A massless particle in the Morse potential: local-energy bounds for a nonlocal operator

In the continuum in three dimensions (ħ = c = 1), H = |p| + V(r), where |p| = √(−∇²) and V = 80(5e^(−2r) − 2e^(−r)). Bound the lowest level E for ℓ = 0, ℓ = 1 and ℓ = 3. Gaps are relative to the binding energy.

Bounds are rounded outwards (lower ones down, upper ones up). Gaps come from the printed numbers.

Dividing out r^ℓ turns each sector into the radial problem in D = 3 + 2ℓ dimensions. The kernel of |p| is negative off the diagonal, so Barta's inequality survives: E ≥ inf L, with L = V + (|p|ψ)/ψ, for any positive ψ. Take ψ = z^h Q(z), with z = a²/(a² + r²), h = (D + 1)/2 and a polynomial Q. Since z^h is the Poisson kernel, |p| acts on it by a derivative in a, and further derivatives give |p|z^(h+j) = z^h Tⱼ(z)/a, with T₀ = 2hz − 1 and Tⱼ₊₁ = Tⱼ + [Tⱼ/2 − (1 − z)(hTⱼ + zTⱼ′)]/(h + j). For each number of terms, a is chosen anew and linear programs choose Q, which is rounded to integers, and interval arithmetic proves each infimum. The tables show L at a few radii, the Ritz upper bound from the same functions, and the gap between the two bounds.

For ℓ = 0, D = 3, and the recursion starts with T₀ = −1 + 4z, T₁ = −1/4 − 2z + 6z², T₂ = −1/8 − z/2 − 3z² + 8z³ and T₃ = −5/64 − z/4 − 3z²/4 − 4z³ + 10z⁴.
- a = 2.5 and Q = 1 give L = V + (−2 + 8z)/5 ≥ −15.3, tightest at r ≈ 1.6. This ψ has ⟨|p|⟩ = 3/5 and ⟨V⟩ ≈ −5.4022.
- a = 1 and Q = 3 − 9z + 7z² give L = V + (−13 + 212z − 600z² + 448z³)/(8Q) ≥ −15, tightest at r ≈ 1.6.
- a = 1.5 and Q = 107 − 1397z + 6686z² − 14091z³ + 13444z⁴ − 4748z⁵ give L ≥ −14.15, tightest at r ≈ 1.7.
- With two or four terms the search removed under 15% of the error, so no bound is listed.
terms | L(0.3) | L(1) | L(2) | L(4) | L(10) | lower | upper | gap | lower bound's time
1 | 102.2 | −3.7 | −13.8 | −2.7 | −0.3 | −15.3 | −4.80 | 78% | 9 ms
3 | 105.4 | −5.2 | −13.6 | −2.9 | −0.5 | −15 | −10.90 | 30% | 0.2 s
6 | 102.9 | −12.48 | −13.51 | −2.61 | −0.03 | −14.15 | −13.090 | 7.9% | 4.1 s
With up to eight terms Ritz reaches −13.330, which leaves a gap of 6.1% of the binding energy, itself about 13.5.

For ℓ = 1, D = 5, and the recursion starts with T₀ = −1 + 6z, T₁ = −1/6 − 2z + 8z², T₂ = −1/16 − 3z/8 − 3z² + 10z³ and T₃ = −1/32 − 3z/20 − 3z²/5 − 4z³ + 12z⁴.
- a = 2 and Q = 1 give L = V + (−1 + 6z)/2 ≥ −14.7, tightest at r ≈ 1.6. This ψ has ⟨|p|⟩ = 5/4 and ⟨V⟩ ≈ −8.7994.
- a = 1 and Q = 6 − 21z + 19z² give L = V + (−59 + 1134z − 3600z² + 3040z³)/(16Q) ≥ −14.4, tightest at r ≈ 1.6.
- a = 1.5 and Q = 126 − 1548z + 7090z² − 14697z³ + 14007z⁴ − 4977z⁵ give L ≥ −13.71, tightest at r ≈ 1.7.
- With two or four terms the search removed under 15% of the error, so no bound is listed.
terms | L(0.3) | L(1) | L(2) | L(4) | L(10) | lower | upper | gap | lower bound's time
1 | 103.4 | −2.8 | −13.3 | −2.7 | −0.4 | −14.7 | −7.54 | 54% | 9 ms
3 | 107.8 | −7.7 | −13.2 | −2.8 | −0.5 | −14.4 | −11.21 | 24% | 0.2 s
6 | 102.8 | −9.98 | −13.26 | −2.14 | −0.04 | −13.71 | −12.909 | 6.1% | 3.5 s
With up to eight terms Ritz reaches −13.074, which leaves a gap of 4.8% of the binding energy, itself about 13.2.

For ℓ = 3, D = 9, and the recursion starts with T₀ = −1 + 10z, T₁ = −1/10 − 2z + 12z², T₂ = −1/40 − z/4 − 3z² + 14z³ and T₃ = −1/112 − z/14 − 3z²/7 − 4z³ + 16z⁴.
- a = 2 and Q = 1 give L = V + (−1 + 10z)/2 ≥ −13.6, tightest at r ≈ 1.7. This ψ has ⟨|p|⟩ = 9/4 and ⟨V⟩ ≈ −12.109.
- a = 1.2 and Q = 6 − 20z + 17z² give L = V + (−177 + 3830z − 11640z² + 9520z³)/(48Q) ≥ −13.2, tightest at r ≈ 1.7.
- a = 2 and Q = 1 + 861z − 6681z² + 18847z³ − 22704z⁴ + 9894z⁵ give L ≥ −12.65, tightest at r ≈ 1.7.
- With two or four terms the search removed under 15% of the error, so no bound is listed.
terms | L(0.3) | L(1) | L(2) | L(4) | L(10) | lower | upper | gap | lower bound's time
1 | 105.4 | −1.2 | −12.3 | −2.3 | −0.3 | −13.6 | −9.85 | 30% | 8 ms
3 | 110.8 | −7.20 | −12.16 | −2.49 | −0.46 | −13.2 | −11.363 | 15% | 0.2 s
6 | 109.3 | −4.50 | −12.33 | −1.62 | −0.49 | −12.65 | −12.146 | 4.1% | 3.1 s
With up to eight terms Ritz reaches −12.289, which leaves a gap of 2.9% of the binding energy, itself about 12.3.

These bounds don't separate ℓ = 0 from ℓ = 1.